Casimir bounds for a Heisenberg magnet in a field on an infinite decorated chain of five sites per cell

Site i has spin sᵢ and spin vector Sᵢ (ħ = 1). H is the sum of h over all shifts of the site numbers by multiples of 5. Enclose the ground-state energy per cell, e₀, for
  h = S₁·S₂ + 2S₁·S₄ + 3S₂·S₃ + S₃·S₄ + S₃·S₅ + 3S₃·S₇ + 3S₄·S₇ − 3(S₁ᶻ + S₂ᶻ + S₃ᶻ + S₄ᶻ + S₅ᶻ), with all spins 1/2

Bounds are rounded outwards (lower ones down, upper ones up). Percentages come from the rounded numbers as printed.

Giving each term its own lowest eigenvalue, e₀ ≥ −18. Larger blocks can do better, and the addition of angular momenta solves some of them. Translates of a term count as the same term.

If the spins of two groups of sites add up to p ≥ q, the scalar product of their spin vectors is at least −q(p + 1). Two groups of sites whose spins add up to p and q have, at total spin S, a scalar product of at least [S(S+1) − p(p+1) − q(q+1)]/2. When a block's field μ equals one of its allowed values of S, S(S+1)/2 − μS is least there. Allowing single bonds to take shares of the field, write h as the sum of the left sides in
  2(−S₅ᶻ) ≥ −1
  S₁·S₂ − (S₁ + S₂)ᶻ ≥ (2 − 2·(3/4))/2 − 1 = −3/4
  2[S₁·S₄ − (S₁ + S₄)ᶻ] ≥ 2[(2 − 2·(3/4))/2 − 1] = −3/2
  3S₇·S₃ ≥ −3·(1/2)·(3/2) = −9/4
  (5/2)S₇·S₄ ≥ −(5/2)·(1/2)·(3/2) = −15/8
  (1/2)[S₇·S₄ − (S₄ + S₇)ᶻ] ≥ (1/2)[(2 − 2·(3/4))/2 − 1] = −3/8
  (3/2)S₂·S₃ ≥ −(3/2)·(1/2)·(3/2) = −9/8
  (3/2)[S₂·S₃ − (S₂ + S₃)ᶻ] ≥ (3/2)[(2 − 2·(3/4))/2 − 1] = −9/8
  (1/2)S₃·S₄ ≥ −(1/2)·(1/2)·(3/2) = −3/8
  (1/2)[S₃·S₄ − (S₃ + S₄)ᶻ] ≥ −3/8
  S₃·S₅ − (S₃ + S₅)ᶻ ≥ −3/4
The shared terms add up: −2 − 1 = −3 for S₅ᶻ; −1 − 2 = −3 for S₁ᶻ; −1 − 1/2 − 3/2 = −3 for S₂ᶻ; −2 − 1/2 − 1/2 = −3 for S₄ᶻ; 5/2 + 1/2 = 3 for S₄·S₇; 3/2 + 3/2 = 3 for S₂·S₃; −3/2 − 1/2 − 1 = −3 for S₃ᶻ; 1/2 + 1/2 = 1 for S₃·S₄. So e₀ ≥ −23/2 = −11.5.

Allowing stars (a site with some of its neighbours), write h as the sum of the left sides in
  (33/19)(−S₅ᶻ) ≥ −33/38
  S₁·S₂ − (S₁ + S₂)ᶻ ≥ −3/4
  (29/19)[S₁·S₄ − (S₁ + S₄)ᶻ] ≥ (29/19)[(2 − 2·(3/4))/2 − 1] = −87/76
  (2/19)[S₇·S₃ − (S₃ + S₇)ᶻ] ≥ (2/19)[(2 − 2·(3/4))/2 − 1] = −3/38
  (9/19)[S₇·S₄ − (S₄ + S₇)ᶻ] ≥ (9/19)[(2 − 2·(3/4))/2 − 1] = −27/76
  (12/19)[S₂·S₃ − (S₂ + S₃)ᶻ] ≥ (12/19)[(2 − 2·(3/4))/2 − 1] = −9/19
  (10/19)[S₃·S₄ − (S₃ + S₄)ᶻ] ≥ (10/19)[(2 − 2·(3/4))/2 − 1] = −15/38
  (9/19)[S₃·S₅ − (S₃ + S₅)ᶻ] ≥ −27/76
  (45/19)S₇·(S₃ + S₄ + S₈) ≥ −(45/19)·(1/2)·(5/2) = −225/76
  (10/19)[S₃·(S₅ + S₇) − (3/2)(S₃ + S₅ + S₇)ᶻ] ≥ (10/19)[(15/4 − 3/4 − 2)/2 − 9/4] = −35/38
  (6/19)[S₄·(S₁ + S₃) − (3/2)(S₁ + S₃ + S₄)ᶻ] ≥ (6/19)[(15/4 − 3/4 − 2)/2 − 9/4] = −21/38
  (3/19)S₄·(S₁ + S₃ + S₇) ≥ −(3/19)·(1/2)·(5/2) = −15/76
Here −33/19 − 9/19 − (10/19)·(3/2) = −3 for S₅ᶻ; −1 − 29/19 − (6/19)·(3/2) = −3 for S₁ᶻ; −1 − 2/19 − 9/19 − 12/19 − (10/19)·(3/2) = −3 for S₂ᶻ; 29/19 + 6/19 + 3/19 = 2 for S₁·S₄; −29/19 − 9/19 − 10/19 − (6/19)·(3/2) = −3 for S₄ᶻ; 2/19 + 45/19 + 10/19 = 3 for S₃·S₇; −2/19 − 12/19 − 10/19 − 9/19 − (10/19)·(3/2) − (6/19)·(3/2) = −3 for S₃ᶻ; 9/19 + 45/19 + 3/19 = 3 for S₄·S₇; 12/19 + 45/19 = 3 for S₂·S₃; 10/19 + 6/19 + 3/19 = 1 for S₃·S₄; 9/19 + 10/19 = 1 for S₃·S₅. So e₀ ≥ −172/19 ≥ −9.0527.

Over all pairs of a group with total spin S, Σ Sᵢ·Sⱼ = [S(S+1) − Σ sᵢ(sᵢ+1)]/2. Allowing fully connected groups, write h as the sum of the left sides in
  2(−S₅ᶻ) ≥ −1
  S₁·S₂ − (S₁ + S₂)ᶻ ≥ −3/4
  2[S₁·S₄ − (S₁ + S₄)ᶻ] ≥ −3/2
  S₂·S₃ − (S₂ + S₃)ᶻ ≥ −3/4
  S₃·S₅ − (S₃ + S₅)ᶻ ≥ −3/4
  2S₇·(S₃ + S₄ + S₈) ≥ −2·(1/2)·(5/2) = −5/2
  (1/3)[S₃·S₄ + S₃·S₇ + S₄·S₇] ≥ (1/3)(3/4 − 3·(3/4))/2 = −1/4
  (2/3)[S₃·S₄ + S₃·S₇ + S₄·S₇ − (3/2)(S₃ + S₄ + S₇)ᶻ] ≥ (2/3)[(15/4 − 3·(3/4))/2 − 9/4] = −1
Here −2 − 1 = −3 for S₅ᶻ; −1 − 2 = −3 for S₁ᶻ; −1 − 1 − (2/3)·(3/2) = −3 for S₂ᶻ, S₃ᶻ; −2 − (2/3)·(3/2) = −3 for S₄ᶻ; 1 + 2 = 3 for S₂·S₃; 2 + 1/3 + 2/3 = 3 for S₃·S₇, S₄·S₇; 1/3 + 2/3 = 1 for S₃·S₄. So e₀ ≥ −17/2 = −8.5. Allowing bipartite blocks (two groups with every bond between them) gains nothing.

For an upper bound, take the state, repeated every five sites, with
  S₇ and S₄ + S₈ (spin 1) coupled to spin 1/2 up, with scalar product −1 and ⟨S₄ᶻ⟩ = ⟨S₈ᶻ⟩ = 1/3, ⟨S₇ᶻ⟩ = −1/6
  S₁ᶻ = S₅ᶻ = 1/2
In a group of sites at its largest spin p, Sᵢ acts as sᵢ/p times the group's spin, and an inner bond gives sᵢsⱼ. The moments follow from a rule: if spins p and q are coupled to total spin S with Sᶻ = S, the first has the mean z component [S(S+1) + p(p+1) − q(q+1)]/(2S + 2). A bond between separate factors of the state gives ⟨Sᵢᶻ⟩⟨Sⱼᶻ⟩. This gives ⟨h⟩ = (1/2)·(−1/6) + 2·(1/2)·(1/3) + 3·(−1/2) + (1/3)·(1/3) + (1/3)·(1/2) + 3·(1/3)·(−1/6) + 3·(−1/2) − 3·(3/2) = −257/36 ≤ −7.1388.

Hence −8.5 ≤ e₀ ≤ −7.1388, a gap of 19% of the trial energy's depth below the spectrum's mean (at 0). A ring of 10 sites gives −7.558 (uncertified).